N–H stretches of isocyanamide with 4 quanta

In isocyanamide (SMILES [C-]#[N+]N), take 2 N–H bonds that share their N atom, and no other motion. With Δrᵢ a bond's extension and Morse parameters a = 2.17 Å⁻¹, let xᵢ = aᵢΔrᵢ ∈ ℝ, pᵢ = −i∂/∂xᵢ and yᵢ = 1 − exp(−xᵢ). Masses, angles and B3LYP/def2-SVP force constants, rounded, give in cm⁻¹

H = 84.4(p₁² + p₂²) − 3.79p₁p₂ + 37100(y₁² + y₂²) − 100y₁y₂.

With eigenvalues E₀ ≤ E₁ ≤ … counted by multiplicity, enclose the cluster E₁₀ to E₁₄, in which the bonds share 4 quanta. All claims are about this model, not about experiment.

Bounds, including derived ones and the highest Ritz value, are rounded outwards (lower ones down, upper ones up), and the fraction paid for each cross term is rounded up. Percentages come from the printed numbers.

Uncoupled, the Morse levels are 3539.062(v + ½) − 84.4(v + ½)². In products of those states the cluster's diagonal energies are 15964.6 for |40⟩, |04⟩; 16470.3 for |31⟩, |13⟩; 16638.9 for |22⟩. Moving one quantum gives elements such as ⟨40|H|31⟩ = −69.0 and ⟨31|H|22⟩ = −85.0; for harmonic bonds 1 and 2 with a single quantum it would be −1.895·20.97 − 50/20.97 = −42.1, where 20.97 is √(37100/84.4). The eigenvalues of this block are the usual local-mode estimate, and are not bounds.

To count levels, pay for each cross term out of its two squares (2|ab| ≤ a² + b²). That leaves 0.977 of the pᵢ² terms and 0.998 of the yᵢ² terms, so H is at least a sum of Morse oscillators with levels 3494.626(v + ½) − 82.4588(v + ½)². It gives E₁₀ ≥ 15782.7, which is 171 too low. But it has just 15 states with at most 4 quanta, and the lowest of the others, |05⟩, proves E₁₅ ≥ 18452.7.

That is 1751 above the highest Ritz value in those 15 products, 16701.95, so Temple's inequality, with that Ritz vector's variance, gives E₁₄ ≥ 16696.46. For the other levels it would divide by spacings inside the cluster. Lehmann's method needs only the outer gap: if (H − λ)(H − 18452.7) is negative on a j-dimensional space, then E_(15−j) > λ. The table gives the distance between Lehmann's and Ritz's bounds before rounding (but with their floating-point margins), for three levels and for the widest in the cluster, which is also given relative to the cluster's spread of 746.

quanta in the basis | functions | E₀ | E₁₀ | E₁₄ | widest | widest/spread | time
≤ 4 | 15 | 7.8×10⁻⁵ | 2.3 | 5.5 | 5.7 | 0.76% | 20 ms
≤ 6 | 28 | 1.8×10⁻⁶ | 0.48 | 0.46 | 1.3 | 0.17% | 30 ms
≤ 8 | 45 | 4.1×10⁻⁷ | 0.021 | 0.014 | 0.043 | 0.0058% | 40 ms
≤ 10 | 66 | 4.6×10⁻⁷ | 0.0014 | 0.00070 | 0.0019 | 0.00025% | 50 ms

The best enclosures are 3496.61426 ≤ E₀ ≤ 3496.61427 and the following. The last column is the Ritz state's weight on products with all quanta in one bond, uncertified.

level | enclosure | block's eigenvalue | which is | weight
E₁₀ | [15953.6990, 15953.7005] | 15954.419 | too high | 0.98
E₁₁ | [15954.7391, 15954.7406] | 15955.521 | too high | 0.98
E₁₂ | [16411.6635, 16411.6655] | 16412.87 | too high | 0.02
E₁₃ | [16483.3713, 16483.3727] | 16484.68 | too high | 0.02
E₁₄ | [16700.1452, 16700.1460] | 16701.23 | too high | 0.001

The same calculation encloses the lower clusters. The lowest 2 levels of a cluster span [78.234, 78.235] with 1 quantum, [32.083, 32.085] with 2, [7.0842, 7.0844] with 3 and [1.0386, 1.0416] with 4. So for these N–H bonds the span provably shrinks from 1 to 4 quanta.

Gaps and ratios use the printed bounds unless stated. Intermediate decimals and uncertified values are each rounded from full precision.